The total spin of the ground state of a Heisenberg magnet on a graph of eight sites and twelve bonds

Site i has spin sᵢ and spin vector Sᵢ (ħ = 1). How large can the total spin of a ground state be, and how much does a larger spin cost?
  (a) H = S₁·S₂ + S₁·S₃ + 3S₂·S₄ + S₂·S₅ + S₂·S₆ + 3S₃·S₄ + S₃·S₅ + S₃·S₆ + S₅·S₇ + 3S₅·S₈ + S₆·S₇ + 3S₆·S₈, with all spins 1/2
  (b) H = 2S₁·S₂ + 2S₁·S₃ + 2S₂·S₄ + S₂·S₅ + S₂·S₆ + 2S₃·S₄ + S₃·S₅ + S₃·S₆ + 2S₅·S₇ + 2S₅·S₈ + 2S₆·S₇ + 2S₆·S₈, with all spins 1/2
  (c) H = 2S₁·S₂ + 2S₁·S₃ + 2S₂·S₄ + 2S₂·S₅ + S₂·S₆ + 2S₃·S₄ + S₃·S₅ + 2S₃·S₆ + 2S₅·S₇ + 2S₅·S₈ + S₆·S₇ + S₆·S₈, with spin 1 on sites 1, 4, 7 and 8; 1/2 on sites 2, 3, 5 and 6

Bounds are rounded outwards (lower ones down, upper ones up). Percentages come from the rounded numbers as printed.

(a) First take the state with
  S₂ + S₃ (spin 1) and S₁ + S₄ (spin 1) coupled to spin 0, with scalar product −2
  S₇ + S₈ (spin 1) and S₅ + S₆ (spin 1) coupled to spin 0, with scalar product −2
In a group of sites at its largest spin p, Sᵢ acts as sᵢ/p times the group's spin, and an inner bond gives sᵢsⱼ. A bond between separate factors of the state gives ⟨Sᵢᶻ⟩⟨Sⱼᶻ⟩. This gives ⟨H⟩ = −1/2 − 1/2 + 3·(−1/2) + 3·(−1/2) − 1/2 + 3·(−1/2) − 1/2 + 3·(−1/2) = −8.

If the spins of two groups of sites add up to p ≥ q, the scalar product of their spin vectors is at least −q(p + 1). Two groups of sites whose spins add up to p and q have, at total spin S, a scalar product of at least [S(S+1) − p(p+1) − q(q+1)]/2. When a block's field μ equals one of its allowed values of S, S(S+1)/2 − μS is least there. A multiplet of spin 2 or more has a member with Σᵢ Sᵢᶻ ≥ 2. On it, write H as the sum of the left sides in
  2(−S₁ᶻ) ≥ −1
  2(−S₇ᶻ) ≥ −1
  S₅·S₈ − (S₅ + S₈)ᶻ ≥ (2 − 2·(3/4))/2 − 1 = −3/4
  S₆·S₈ − (S₆ + S₈)ᶻ ≥ −3/4
  S₈·(S₅ + S₆) ≥ −(1/2)·2 = −1
  (S₁ + S₄)·(S₂ + S₃) − (S₁ + S₂ + S₃ + S₄)ᶻ ≥ (2 − 2·2)/2 − 1 = −2
  (S₂ + S₃)·(S₄ + S₅) − (S₂ + S₃ + S₄ + S₅)ᶻ ≥ −2
  (S₂ + S₃)·(S₄ + S₆) − (S₂ + S₃ + S₄ + S₆)ᶻ ≥ −2
  (S₅ + S₆)·(S₇ + S₈) − (S₅ + S₆ + S₇ + S₈)ᶻ ≥ −2
  3Σᵢ Sᵢᶻ ≥ 6
The shared terms add up: −2 − 1 + 3 = 0 for S₁ᶻ, S₇ᶻ; 1 + 1 + 1 = 3 for S₅·S₈, S₆·S₈, S₂·S₄, S₃·S₄; −1 − 1 − 1 + 3 = 0 for S₅ᶻ, S₈ᶻ, S₆ᶻ, S₄ᶻ, S₂ᶻ, S₃ᶻ. So its energy is at least −13/2 = −6.5.

Every ground state therefore has spin at most 1, and reaching spin 2 costs at least −13/2 + 8 = 3/2 = 1.5. Numerically (uncertified) the two energies are −8.435 and −5.418, so that is 50% of the true cost.

(b) First take the state with
  S₂ + S₃ (spin 1) and S₁ + S₄ (spin 1) coupled to spin 0, with scalar product −2
  S₇ + S₈ (spin 1) and S₅ + S₆ (spin 1) coupled to spin 0, with scalar product −2
This gives ⟨H⟩ = 2·(−1/2) + 2·(−1/2) + 2·(−1/2) + 2·(−1/2) + 2·(−1/2) + 2·(−1/2) + 2·(−1/2) + 2·(−1/2) = −8.

A multiplet of spin 1 or more has a member with Σᵢ Sᵢᶻ ≥ 1. On it, write H as the sum of the left sides in
  (3/2)[(S₁ + S₄)·(S₂ + S₃) − (S₁ + S₂ + S₃ + S₄)ᶻ] ≥ (3/2)[(2 − 2·2)/2 − 1] = −3
  (1/2)(S₂ + S₃)·(S₁ + S₄ + S₅ + S₆) ≥ −(1/2)·1·3 = −3/2
  (3/2)[(S₅ + S₆)·(S₇ + S₈) − (S₅ + S₆ + S₇ + S₈)ᶻ] ≥ −3
  (1/2)(S₅ + S₆)·(S₂ + S₃ + S₇ + S₈) ≥ −3/2
  (3/2)Σᵢ Sᵢᶻ ≥ 3/2
Here 3/2 + 1/2 = 2 for S₁·S₂, S₁·S₃, S₂·S₄, S₃·S₄, S₅·S₇, S₅·S₈, S₆·S₇, S₆·S₈; −3/2 + 3/2 = 0 for S₁ᶻ, S₄ᶻ, S₂ᶻ, S₃ᶻ, S₅ᶻ, S₆ᶻ, S₇ᶻ, S₈ᶻ; 1/2 + 1/2 = 1 for S₂·S₅, S₂·S₆, S₃·S₅, S₃·S₆. So its energy is at least −15/2 = −7.5.

Every ground state therefore has spin 0, and reaching spin 1 costs at least −15/2 + 8 = 1/2 = 0.5. Numerically the two energies are −8.350 and −6.977, so that is 36% of the true cost.

(c) First take the state with
  S₁ + S₄ + S₅ + S₆ (spin 3) and S₂ + S₃ + S₇ + S₈ (spin 3) coupled to spin 0, with scalar product −12
This gives ⟨H⟩ = 2·(−2/3) + 2·(−2/3) + 2·(−2/3) + 2·(−1/3) − 1/3 + 2·(−2/3) − 1/3 + 2·(−1/3) + 2·(−2/3) + 2·(−2/3) − 2/3 − 2/3 = −34/3 ≤ −11.3333.

A multiplet of spin 3 or more has a member with Σᵢ Sᵢᶻ ≥ 3. On it, write H as the sum of the left sides in
  S₃·S₆ ≥ −(1/2)·(3/2) = −3/4
  S₅·(S₂ + S₇ + S₈) ≥ −(1/2)·(7/2) = −7/4
  (S₁ + S₄)·(S₂ + S₃) − 2(S₁ + S₂ + S₃ + S₄)ᶻ ≥ (6 − 6 − 2)/2 − 4 = −5
  (S₂ + S₃)·(S₁ + S₄ + S₅ + S₆) ≥ −1·4 = −4
  (S₅ + S₆)·(S₇ + S₈) − 2(S₅ + S₆ + S₇ + S₈)ᶻ ≥ (6 − 2 − 6)/2 − 4 = −5
  2Σᵢ Sᵢᶻ ≥ 6
Here 1 + 1 = 2 for S₃·S₆, S₂·S₅, S₅·S₇, S₅·S₈, S₁·S₂, S₁·S₃, S₂·S₄, S₃·S₄; −1·2 + 2 = 0 for S₁ᶻ, S₄ᶻ, S₂ᶻ, S₃ᶻ, S₅ᶻ, S₆ᶻ, S₇ᶻ, S₈ᶻ. So its energy is at least −21/2 = −10.5.

Every ground state therefore has spin at most 2, and reaching spin 3 costs at least −21/2 + 34/3 = 5/6 ≥ 0.8333. Numerically the two energies are −11.668 and −9.248, so that is 34% of the true cost.